A particle in a convex pentagon

The vertices are A(6, 0), B(8, 2), C(7, 4), D(2, 4) and E(0, 1). Bound the lowest eigenvalue λ of the continuum −∇² with hard walls.

Bounds are rounded outwards (lower ones down, upper ones up), and mean energies are rounded up. Gaps and errors come from the printed bounds.

Each side has a linear function d that vanishes on it, and a point's distance from it is d/|∇d|.

side | function | length | value at (5, 2) | length/distance
AB | d₁ = y + 6 − x | 2√2 | 3 | 4/3
BC | d₂ = 18 − 2x − y | √5 | 6 | 5/6
CD | d₃ = 4 − y | 5 | 2 | 5/2
DE | d₄ = 3x + 2 − 2y | √13 | 13 | 1
EA | d₅ = x + 6y − 6 | √37 | 11 | 37/11

The area is S = 23, the perimeter P = 19.753, and the last column adds up to Q = 9.0303. As d₁ + 7d₃ + d₅ = 28, the inradius is R ≤ 28/(√2 + 7 + √37) ≤ 1.932. With j = 2.4048255… the first zero of J₀, the classical inequalities for convex regions give:

name | inequality | bound
Hersch | λ ≥ (π/2R)² | 0.6610
Makai | λ ≥ (πP/4S)² | 0.4549
Faber–Krahn | λ ≥ πj²/S | 0.7899
Pólya–Szegő | λ ≤ j²Q/2S | 1.136
Pólya | λ ≤ (πP/2S)² | 1.820

Next, |∇ψ|² = (1/3)(∂yψ)² + (1/7)(∂xψ + 2∂yψ)² + (2/21)(3∂xψ − ∂yψ)². The longest chords in these directions are 4×(0, 1) (between A and (6, 4)), (25/13)×(1, 2) (between C and (66/13, 2/13)) and 2×(3, −1) (between D and B). On a chord t×v, the squared derivative along v costs at least π²/t², so λ ≥ π²(1/48 + 169/4375 + 1/42) ≥ 0.8218.

Barta's bound is the infimum of −∇²φ/φ for a positive φ. With φ = d₁^0.2 d₂^0.5 d₃^0.8 d₄^0.4 d₅^0.9 that ratio is

0.32/d₁² + 1.25/d₂² + 0.16/d₃² + 3.12/d₄² + 3.33/d₅² − 0.2/(d₁d₂) + 0.32/(d₁d₃) + 0.8/(d₁d₄) − 1.8/(d₁d₅) − 0.8/(d₂d₃) + 1.6/(d₂d₄) + 7.2/(d₂d₅) − 1.28/(d₃d₄) + 8.64/(d₃d₅) + 6.48/(d₄d₅).

Exact Bernstein coefficients on 15 triangles show it to be at least 0.601. At (4.9, 2.3), where d = (3.4, 5.9, 1.7, 12.1, 12.7), it is 0.6029. This bound is below Faber–Krahn's.

Crouzeix–Raviart elements prove λ₂ ≥ 1.73, so Temple's bound is mean − variance/(1.73 − mean). The trial states are d₁d₂d₃d₄d₅ times a polynomial. The mean energy and variance below belong to the polynomial that is best for Temple, and Rayleigh's upper bound has its own.

degree | terms | mean | variance | Temple | Rayleigh | gap/Rayleigh | time
0 | 1 | 1.093 | 0.432 | 0.414 | 1.093 | 62% | 8 ms
1 | 3 | 0.9917 | 0.08266 | 0.8797 | 0.9912 | 11% | 9 ms
2 | 6 | 0.99316 | 0.0750 | 0.8913 | 0.9867 | 9.7% | 10 ms
4 | 15 | 1.0070 | 0.0556 | 0.9300 | 0.9844 | 5.5% | 20 ms
6 | 28 | 0.9999 | 0.0386 | 0.9470 | 0.9838 | 3.7% | 30 ms
8 | 45 | 0.99654 | 0.0293 | 0.9565 | 0.98363 | 2.8% | 40 ms

Lehmann–Goerisch with 511 quintic finite-element functions gives 0.9835183 ≤ λ ≤ 0.9835198. Measured from the latter, Temple's error at degree 8 is about 250 times Rayleigh's. At A, with 125.5°, ψ grows as r^1.43, but these polynomials as r².